Quenched free energy of a disordered helix–coil chain

In this Zimm–Bragg model each unit of an infinite polymer is coil or helix. A step adds a unit, with weight u if coil or v if helix, times x unless it is the first unit of a helix. Steps are independently of type A with u = 6, B with u = 3 or C with u = 1, with probabilities 1/2, 1/4 and 1/4, and x = 2 and v = 1 throughout. Bound γ = lim ⟨ln Z⟩/N = −βf per step.

Bounds are rounded outwards (lower ones down, upper ones up), and the gaps between them come from the printed numbers.

The state is the last unit, coil or helix. From the old state (row) to the new (column), the transfer matrices are A = [12 1; 12 2], B = [6 1; 6 2] and C = [2 1; 2 2].

By Jensen, averaging Z itself bounds γ from above: (1/2)A + (1/4)B + (1/4)C = [8 1; 8 2] has the characteristic polynomial λ² − 10λ + 8 and top eigenvalue 5 + √17 ≈ 9.1231, so γ ≤ 2.2109. Multiplying each type's matrix by some c > 0 only adds ⟨ln c⟩ to γ, but can improve this annealed bound (Morita). Annealing shifts the types' frequencies to 0.716, 0.196 and 0.088, and c = (1, 2, 4) counters that. It gives [11 2; 11 4], with eigenvalue (15 + √137)/2 ≈ 13.3523, and subtracting (1/4) ln 2 + (1/4) ln 4 leaves γ ≤ 2.0719. Such weights on runs of 2 and 3 steps give 2.0708977 and 2.0708967. From below, ln Z is convex in the entries' logarithms, so each entry may be replaced by its geometric mean: [6.44742 1; 6.44742 2] has eigenvalue 7.5990, and γ ≥ 2.0280.

End the product of matrices with the column e = (1, 1), which doesn't change γ. A step M after the k steps W multiplies Z by a weighted mean of the ratios of WMe's components to We's, whatever came earlier. So the mean logarithms of the least and greatest ratio bound γ.
k = 0: Ae = (13, 14): 13 to 14; Be = (7, 8): 7 to 8; Ce = (3, 4): 3 to 4. So (1/2) ln 13 + (1/4) ln 7 + (1/4) ln 3 ≤ γ ≤ (1/2) ln 14 + (1/4) ln 8 + (1/4) ln 4, or 2.043 ≤ γ ≤ 2.186.
k = 1: AAe = (170, 184): 170/13 to 92/7; ABe = (92, 100): 92/13 to 50/7; ACe = (40, 44): 40/13 to 22/7; BAe = (92, 106): 92/7 to 53/4; BBe = (50, 58): 50/7 to 29/4; BCe = (22, 26): 22/7 to 13/4; CAe = (40, 54): 40/3 to 27/2; CBe = (22, 30): 22/3 to 15/2; CCe = (10, 14): 10/3 to 7/2. So 2.067 ≤ γ ≤ 2.083.
k = 2: AAAe = (2224, 2408): 1112/85 to 301/23; AABe = (1204, 1304): 602/85 to 163/23; AACe = (524, 568): 262/85 to 71/23; ABAe = (1210, 1316): 605/46 to 329/25; ABBe = (658, 716): 329/46 to 179/25; ABCe = (290, 316): 145/46 to 79/25; ACAe = (534, 588): 267/20 to 147/11; ACBe = (294, 324): 147/20 to 81/11; ACCe = (134, 148): 67/20 to 37/11; BAAe = (1204, 1388): 301/23 to 694/53; BABe = (652, 752): 163/23 to 376/53; BACe = (284, 328): 71/23 to 164/53; BBAe = (658, 764): 329/25 to 382/29; BBBe = (358, 416): 179/25 to 208/29; BBCe = (158, 184): 79/25 to 92/29; BCAe = (294, 348): 147/11 to 174/13; BCBe = (162, 192): 81/11 to 96/13; BCCe = (74, 88): 37/11 to 44/13; CAAe = (524, 708): 131/10 to 118/9; CABe = (284, 384): 71/10 to 64/9; CACe = (124, 168): 31/10 to 28/9; CBAe = (290, 396): 145/11 to 66/5; CBBe = (158, 216): 79/11 to 36/5; CBCe = (70, 96): 35/11 to 16/5; CCAe = (134, 188): 67/5 to 94/7; CCBe = (74, 104): 37/5 to 52/7; CCCe = (34, 48): 17/5 to 24/7. So 2.0705 ≤ γ ≤ 2.0723.

Gaps are relative to the plain annealed bound's excess over the last row's midpoint, 0.140.
k | sequences | γ ≥ | γ ≤ | gap | time
2 | 27 | 2.0705 | 2.0723 | 1.3% | <0.01 s
3 | 81 | 2.07085 | 2.07105 | 0.14% | <0.01 s
4 | 243 | 2.070892 | 2.070913 | 0.015% | <0.01 s
5 | 729 | 2.0708962 | 2.0708985 | 0.0016% | <0.01 s
6 | 2,187 | 2.07089662 | 2.07089688 | 0.00019% | 0.01 s

The periodic chain ABCA = [3480 396; 3792 432] grows at 2.0679 per step, below γ. Long pure stretches, with eigenvalues 7 + √37, 4 + √10 and 2 + √2, give 2.0848, above γ.